Ising chain of five spins with a staggered mode

With Pauli matrices X, Y, Z, and no cut-off on the quanta, whose energy is the unit,
H = h + a†a + gV(a + a†), g = 0.2,
h = 0.5(Z₁ + Z₂ + Z₃ + Z₄ + Z₅) − 0.5(Z₁Z₂ + Z₂Z₃ + Z₃Z₄ + Z₄Z₅),
V = X₁ − X₂ + X₃ − X₄ + X₅.
Enclose the lowest energy E.

Bounds, which may include a small safety margin, are rounded outwards (lower ones down, upper ones up). Gaps come from the printed numbers.

h has the lowest level −4.500. With |A|² = A†A, dropping |a + gV|² leaves h − 0.04V² ≥ −4.718, where
V² = 5 − 2(X₁X₂ − X₁X₃ + X₁X₄ − X₁X₅ + X₂X₃ − X₂X₄ + X₂X₅ + X₃X₄ − X₃X₅ + X₄X₅).
The bound ignores the commutators
C = [h, V] = i(Y₁ − Y₂ + Y₃ − Y₄ + Y₅) − i(Y₁Z₂ − Z₁Y₂ − Y₂Z₃ + Z₂Y₃ + Y₃Z₄ − Z₃Y₄ − Y₄Z₅ + Z₄Y₅),
D = [V, C] = −2(Z₁ + Z₂ + Z₃ + Z₄ + Z₅) + 4(Y₁Y₂ + Z₁Z₂ + Y₂Y₃ + Z₂Z₃ + Y₃Y₄ + Z₃Z₄ + Y₄Y₅ + Z₄Z₅),
C†C = 13 − 2(Z₁ + Z₅) − 4(Z₂ + Z₃ + Z₄) − 2(X₁X₂ + Y₁Y₂ − Z₁Z₃ + Y₁Y₄ − Y₁Y₅ + X₂X₃ + Y₂Y₃ − Z₂Z₄ + Y₂Y₅ + X₃X₄ + Y₃Y₄ − Z₃Z₅ + X₄X₅ + Y₄Y₅) + 4(Y₁Y₃ + Y₂Y₄ + Y₃Y₅) + 2(Y₁Y₂Z₃ + Z₁Y₂Y₃ + Y₁Z₂Y₄ − Z₁Y₂Y₄ − Y₁Z₂Y₅ + Z₁Y₂Y₅ − Y₁Y₃Z₄ + Y₁Z₃Y₄ + Y₁Y₄Z₅ − Y₁Z₄Y₅ + Y₂Y₃Z₄ + Z₂Y₃Y₄ + Y₂Z₃Y₅ − Z₂Y₃Y₅ − Y₂Y₄Z₅ + Y₂Z₄Y₅ + Y₃Y₄Z₅ + Z₃Y₄Y₅) − 4(Y₁Z₂Y₃ + Y₂Z₃Y₄ + Y₃Z₄Y₅) + 2(Y₁Z₂Y₃Z₄ − Y₁Z₂Z₃Y₄ − Z₁Y₂Y₃Z₄ + Z₁Y₂Z₃Y₄ − Y₁Z₂Y₄Z₅ + Y₁Z₂Z₄Y₅ + Z₁Y₂Y₄Z₅ − Z₁Y₂Z₄Y₅ + Y₂Z₃Y₄Z₅ − Y₂Z₃Z₄Y₅ − Z₂Y₃Y₄Z₅ + Z₂Y₃Z₄Y₅).

Eigenstates have ⟨[H, Va]⟩ = ⟨(C − V)a − gV²⟩ = 0. Adding cg times this and its adjoint turns the square into |a + g(1 − c)V − gcC|², and leaves h − g²[(1 + c²)V² − c(1 − c)D + c²C†C]. Its lowest level, a lower bound on E for any c, is at least −4.637 at c = 0.1, −4.616 at 0.15, −4.608 at 0.2, −4.613 at 0.25 and −4.632 at 0.3 (near the best of eleven values tried, 10 ms in all). For c = 0.2 the operator is
h − 0.0416V² + 0.0064D − 0.0016C†C.

The adiabatic bound works with the coordinate q = (a + a†)/2 instead. The zero-point energy of an oscillator of frequency κ gives a†a ≥ (1 − κ²)q² − (1 − κ)/2, and what is left can be minimized at each q. The lowest level of h + 0.4qV is concave in q, so it lies above its chords, and its slope is at most 2 in size. At q = 0, ±0.2, …, ±1.2 it is at least −4.501, −4.513, −4.552, −4.615, −4.704, −4.818, −4.956. With κ = 0.7 the worst piece is −2.556 − 2q + 0.51q² − 0.15, at q ≈ 1.961, so E ≥ −4.667. A finer and wider grid gives −4.591 at κ = 0.82, and a coherent state at q = 0 gives E ≤ −4.499.

Ritz gives −4.5569 with 1 quantum, −4.56222 with 2 and −4.5628235 with 4. From below, E ≥ x if every 32×32 pivot Fₙ = h + n − x − (n + 1)g²VFₙ₊₁⁻¹V is positive, where a completed square shows Fₙ ≥ n/2 for large n. With that and Ritz at 16 quanta, E is in [−4.5628282, −4.5628281] (40 ms). Relative to the shift from h's level (≈ 0.0628) the gaps are 247% (square), 72% (commutator) and 45% (adiabatic).

uncertified means | h | V² | D | C†C
lowest level at c = 0 | −4.48 | 5.92 | 26.68 | 31.59
at c = 0.2 | −4.49 | 5.70 | 26.48 | 32.26
Ritz state, with ⟨a†a⟩ ≈ 0.025 | −4.45 | 5.43 | 25.80 | 34.58

As g varies, with the lower bounds on the left:
g | square | commutator (c) | adiabatic (κ) | E | coherent state
0.05 | −4.513 | −4.507 (0.2) | −4.506 (0.99) | [−4.504, −4.503] | −4.499
0.1 | −4.551 | −4.525 (0.2) | −4.525 (0.96) | [−4.515, −4.514] | −4.499
0.15 | −4.618 | −4.558 (0.2) | −4.551 (0.9) | [−4.534, −4.533] | −4.499
0.2 | −4.718 | −4.608 (0.2) | −4.591 (0.82) | [−4.563, −4.562] | −4.499
0.3 | −5.054 | −4.788 (0.2) | −4.735 (0.55) | [−4.670, −4.669] | −4.499
0.4 | −5.734 | −5.294 (0.2) | −5.347 (0.1) | [−5.047, −5.046] | −4.868